Density-matrix bounds for ClPF as F–P–Cl bends, (5e, 5o)

The model geometry is Cs, with these bond lengths in Å: P–F 1.61; P–Cl 2.05. Angle: Cl–P–F 101°. From there the angle F–P–Cl is set to θ = 75°, 90°, 105°, 120°, 135° and 150°. At each point H is the Coulomb Hamiltonian of 5 electrons in the 5 natural orbitals of a ²A″ CASSCF/cc-pVDZ solution, with 18 inner orbitals (14 a′, 4 a″) kept full. This finite model is defined by its integrals in double precision, and its lower bounds say nothing about the continuum.

Orbitals at 105° (Cs labels; main atomic weights):
1 (a′): σ(P–F); F 2p 74%, P 3p 19%
2 (a′): σ(P–Cl); Cl 3p 70%, P 3p 25%
3 (a″): P 3pπ
4 (a′): σ*(P–F, P–Cl); P 3p 44%, Cl 3p 20%, non-valence 13%
5 (a′): σ*(P–F, P–Cl); P 3p 46%, F 2p 8%, non-valence 33%

E(θ) is H's lowest doublet eigenvalue, in millihartree (mEh) from −899.697 hartree. The correlation energy will mean its depth below Φ, the high-spin determinant of these orbitals with most weight in that state. How do the lower bounds hold up along this path, and what do they prove about its shape?

Energy bounds are rounded outwards (lower ones down, upper ones up). The gaps and percentages that follow come from the printed numbers, and are rounded up where marked ≤.

⟨H⟩ is linear in the one- and two-electron density matrices (the moments), so its minimum under conditions that every state obeys is a lower bound, here certified in interval arithmetic. The minimizing moments are called the optimum. With annihilators a, occupations n = a†a and their total N, ⟨B†B⟩ ≥ 0 for any linear combination B of monomials aa (D), a†a† (Q) or a†a (G). For aaa (T1) or a†aa (T2), the three-electron terms cancel in ⟨B†B + BB†⟩ ≥ 0. With S_z = S = 1/2, the sum rules are ⟨X(N↑ − 3)⟩ = ⟨X(N↓ − 2)⟩ = ⟨XS₊⟩ = 0 for X = 1 or a†a.

Full CI gives the trial state Ψ (²A″), which is numerically exact, so the gaps below are the lower bounds' own slack.
θ | natural occupations | weight of Φ | correlation energy | E ≤
75° | 1.98 1.98 1.00 0.02 0.02 | 0.98 | 34.3 | 5.911
90° | 1.98 1.98 1.00 0.02 0.02 | 0.98 | 33.1 | −30.043
105° | 1.98 1.98 1.00 0.02 0.02 | 0.98 | 33.0 | −33.117
120° | 1.98 1.98 1.00 0.03 0.02 | 0.98 | 33.8 | −19.343
135° | 1.98 1.97 1.00 0.03 0.02 | 0.98 | 34.9 | 5.250
150° | 1.98 1.97 1.00 0.03 0.02 | 0.97 | 35.2 | 36.564

Lower bounds, with each gap as a share of the correlation energy:
θ | DQ | DQG | DQG+T1 | DQG+T1+T2
75° | −13.51 (57%) | 5.604 (0.90%) | 5.886 (0.073%) | 5.910 (≤ 0.0030%)
90° | −47.16 (52%) | −30.275 (0.70%) | −30.059 (0.048%) | −30.044 (≤ 0.0031%)
105° | −49.16 (49%) | −33.321 (0.62%) | −33.130 (0.039%) | −33.118 (≤ 0.0031%)
120° | −34.66 (45%) | −19.536 (0.57%) | −19.357 (0.041%) | −19.344 (≤ 0.0030%)
135° | −9.07 (41%) | 5.062 (0.54%) | 5.235 (0.043%) | 5.249 (≤ 0.0029%)
150° | 24.41 (35%) | 36.383 (0.51%) | 36.547 (0.048%) | 36.563 (≤ 0.0029%)
mean seconds | 0.04 | 0.07 | 0.1 | 0.6

Next is the DQG optimum, uncertified. An eigenvalue is the least value of a condition's mean square over B with coefficients of norm 1 (– if above −10⁻⁵).
θ | DQG gap | largest difference from Ψ's occupations | T1 eigenvalue | T2 eigenvalue | gap closed by T1
75° | 0.307 | 0.0004 | −0.0010 | −0.0017 | 92%
90° | 0.232 | 0.0004 | −0.00073 | −0.0012 | 93%
105° | 0.204 | 0.0002 | −0.00054 | −0.00095 | 94%
120° | 0.193 | 0.0004 | −0.00047 | −0.00081 | 93%
135° | 0.188 | 0.0005 | −0.00048 | −0.00073 | 92%
150° | 0.181 | 0.0005 | −0.00056 | −0.00081 | 91%

At 75°, where the DQG gap is largest in mEh, Ψ has the leading weights |22100⟩ 0.978, |20120⟩ 0.0091, |02102⟩ 0.0066 (digits are occupations of that point's natural orbitals, in order). The DQG optimum violates T1, for example on orbitals 1 [σ(P–F)], 2 [σ(P–Cl)], 4 [σ*(P–Cl)] and 5 [σ*(P–F)]. Take B₁ = a₄↓a₁↓a₁↑, B₂ = a₄↓a₂↓a₂↑ and B₃ = a₅↓a₂↓a₁↑ (braces are anticommutators).
rounded mean of | Ψ | DQG
{B₁†, B₁} = n₁↑n₁↓n₄↓ + (1−n₁↑)(1−n₁↓)(1−n₄↓) = 1 − n₁↑ − n₁↓ − n₄↓ + n₁↑n₁↓ + n₁↑n₄↓ + n₁↓n₄↓ | 0.01656 | 0.01604
{B₂†, B₂} = n₂↑n₂↓n₄↓ + (1−n₂↑)(1−n₂↓)(1−n₄↓) | 0.00123 | 0.00177
{B₃†, B₃} = n₁↑n₂↓n₅↓ + (1−n₁↑)(1−n₂↓)(1−n₅↓) | 0.00172 | 0.00119
{B₁†, B₂} = [n₄↓ + (1−n₄↓)]a†₁↑a†₁↓a₂↓a₂↑ = a†₁↑a†₁↓a₂↓a₂↑ | 0.00202 | 0.00383
{B₁†, B₃} = [n₁↑ + (1−n₁↑)]a†₁↓a†₄↓a₅↓a₂↓ = a†₁↓a†₄↓a₅↓a₂↓ | −0.00056 | −0.00148
{B₂†, B₃} = [n₂↓ + (1−n₂↓)]a†₂↑a†₄↓a₅↓a₁↑ = a†₂↑a†₄↓a₅↓a₁↑ | 0.00120 | 0.00130
For B = B₁ − 2B₂ + 2B₃, the last column gives ⟨B†B + BB†⟩ = 0.01604 + 4×0.00177 + 4×0.00119 − 4×0.00383 − 4×0.00148 − 8×0.00130 = −0.00376, against 0.00844 in Ψ. Alone, this 3×3 block gives E ≥ 5.644, closing 13% of the gap.

That optimum also violates T2, for example on orbitals 1 [σ(P–F)], 2 [σ(P–Cl)], 4 [σ*(P–Cl)] and 5 [σ*(P–F)]. Take B₁ = a†₅↑a₄↓a₁↓, B₂ = a†₄↑a₅↓a₁↓ and B₃ = a†₅↑a₅↓a₂↓.
rounded mean of | Ψ | DQG
{B₁†, B₁} = n₁↓n₄↓(1−n₅↑) + (1−n₁↓)(1−n₄↓)n₅↑ = n₅↑ + n₁↓n₄↓ − n₁↓n₅↑ − n₄↓n₅↑ | 0.01758 | 0.01676
{B₂†, B₂} = n₁↓(1−n₄↑)n₅↓ + (1−n₁↓)n₄↑(1−n₅↓) | 0.00224 | 0.00261
{B₃†, B₃} = n₂↓(1−n₅↑)n₅↓ + (1−n₂↓)n₅↑(1−n₅↓) | 0.00079 | 0.00050
{B₁†, B₂} = −[n₁↓ + (1−n₁↓)]a†₄↑a†₄↓a₅↓a₅↑ = −a†₄↑a†₄↓a₅↓a₅↑ | −0.00110 | −0.00314
{B₁†, B₃} = [(1−n₅↑) + n₅↑]a†₁↓a†₄↓a₅↓a₂↓ = a†₁↓a†₄↓a₅↓a₂↓ | −0.00056 | −0.00148
{B₂†, B₃} = −[n₅↓ + (1−n₅↓)]a†₁↓a†₅↑a₄↑a₂↓ = −a†₁↓a†₅↑a₄↑a₂↓ | −0.00125 | −0.00137
For B = B₁ + 2B₂ + 3B₃, the last column gives ⟨B†B + BB†⟩ = 0.01676 + 4×0.00261 + 9×0.00050 − 4×0.00314 − 6×0.00148 − 12×0.00137 = −0.00618, against 0.01089 in Ψ. Alone, this 3×3 block gives E ≥ 5.621, closing 5.5% of the gap.

At 105°, Ψ has the leading weights |22100⟩ 0.980, |20120⟩ 0.0059, |02111⟩ 0.0043. The DQG optimum violates T2, for example on orbitals 1 [σ(P–F)], 2 [σ(P–Cl)] and 4, 5 [σ*(P–F, P–Cl)]. Take B₁ = a†₅↓a₄↓a₁↑, B₂ = a†₄↑a₅↑a₁↑ and B₃ = a†₁↓a₂↓a₁↑.
rounded mean of | Ψ | DQG
{B₁†, B₁} = n₁↑n₄↓(1−n₅↓) + (1−n₁↑)(1−n₄↓)n₅↓ = n₅↓ + n₁↑n₄↓ − n₁↑n₅↓ − n₄↓n₅↓ | 0.01313 | 0.01285
{B₂†, B₂} = n₁↑(1−n₄↑)n₅↑ + (1−n₁↑)n₄↑(1−n₅↑) | 0.00653 | 0.00634
{B₃†, B₃} = n₁↑(1−n₁↓)n₂↓ + (1−n₁↑)n₁↓(1−n₂↓) | 0.00019 | 0.00005
{B₁†, B₂} = [n₁↑ + (1−n₁↑)]a†₄↑a†₄↓a₅↓a₅↑ = a†₄↑a†₄↓a₅↓a₅↑ | 0.00423 | 0.00502
{B₁†, B₃} = [n₁↑ + (1−n₁↑)]a†₁↓a†₄↓a₅↓a₂↓ = a†₁↓a†₄↓a₅↓a₂↓ | 0.00093 | 0.00139
{B₂†, B₃} = [n₁↑ + (1−n₁↑)]a†₁↓a†₅↑a₄↑a₂↓ = a†₁↓a†₅↑a₄↑a₂↓ | −0.00021 | −0.00059
For B = B₁ − B₂ − 4B₃, the last column gives ⟨B†B + BB†⟩ = 0.01285 + 0.00634 + 16×0.00005 − 2×0.00502 − 8×0.00139 − 8×0.00059 = −0.00589, against 0.00512 in Ψ. Alone, this 3×3 block gives E ≥ −33.316, closing 2.5% of the gap.

That optimum also violates T1, for example on orbitals 1 [σ(P–F)], 2 [σ(P–Cl)] and 4, 5 [σ*(P–F, P–Cl)]. Take B₁ = a₄↑a₁↓a₁↑ and B₂ = a₅↑a₂↓a₁↑.
rounded mean of | Ψ | DQG
{B₁†, B₁} = n₁↑n₁↓n₄↑ + (1−n₁↑)(1−n₁↓)(1−n₄↑) = 1 − n₁↑ − n₁↓ − n₄↑ + n₁↑n₁↓ + n₁↑n₄↑ + n₁↓n₄↑ | 0.01356 | 0.01328
{B₂†, B₂} = n₁↑n₂↓n₅↑ + (1−n₁↑)(1−n₂↓)(1−n₅↑) | 0.00011 | −0.00003
{B₁†, B₂} = [n₁↑ + (1−n₁↑)]a†₁↓a†₄↑a₅↑a₂↓ = a†₁↓a†₄↑a₅↑a₂↓ | 0.00045 | 0.00118
The last column's −0.00003 for B₂ is already impossible, and the cross term makes it worse. For B = B₁ − 7B₂, ⟨B†B + BB†⟩ = 0.01328 − 49×0.00003 − 14×0.00118 = −0.00471, against 0.01265 in Ψ. Alone, this 2×2 block gives E ≥ −33.319, closing 1.0% of the gap.

At 150°, Ψ has the leading weights |22100⟩ 0.974, |20120⟩ 0.011, |02111⟩ 0.0040. The DQG optimum violates T2, for example on orbitals 3 [P 3pπ] and 5 [partly outer]. For B = a†₅↑a₃↓a₃↑, {B†, B} = n₃↑n₃↓(1−n₅↑) + (1−n₃↑)(1−n₃↓)n₅↑ = n₅↑ + n₃↑n₃↓ − n₃↑n₅↑ − n₃↓n₅↑ has the rounded mean 0.00000 in Ψ, but −0.00018 in that optimum. Alone, this inequality gains next to nothing.

One point's lower bound and another's upper bound enclose E(150°) − E(105°), which the trial energies put at 69.681.
conditions | at least | at most | width over that
DQG | 36.383 − (−33.117) = 69.5 | 36.564 − (−33.321) = 69.885 | 0.55%
DQG+T1 | 36.547 − (−33.117) = 69.664 | 36.564 − (−33.130) = 69.694 | 0.043%
DQG+T1+T2 | 36.563 − (−33.117) = 69.68 | 36.564 − (−33.118) = 69.682 | 0.0029%
DQG proves that 105° is the lowest of these points in this orbital space, whereas DQ cannot rule out 90° or 120°.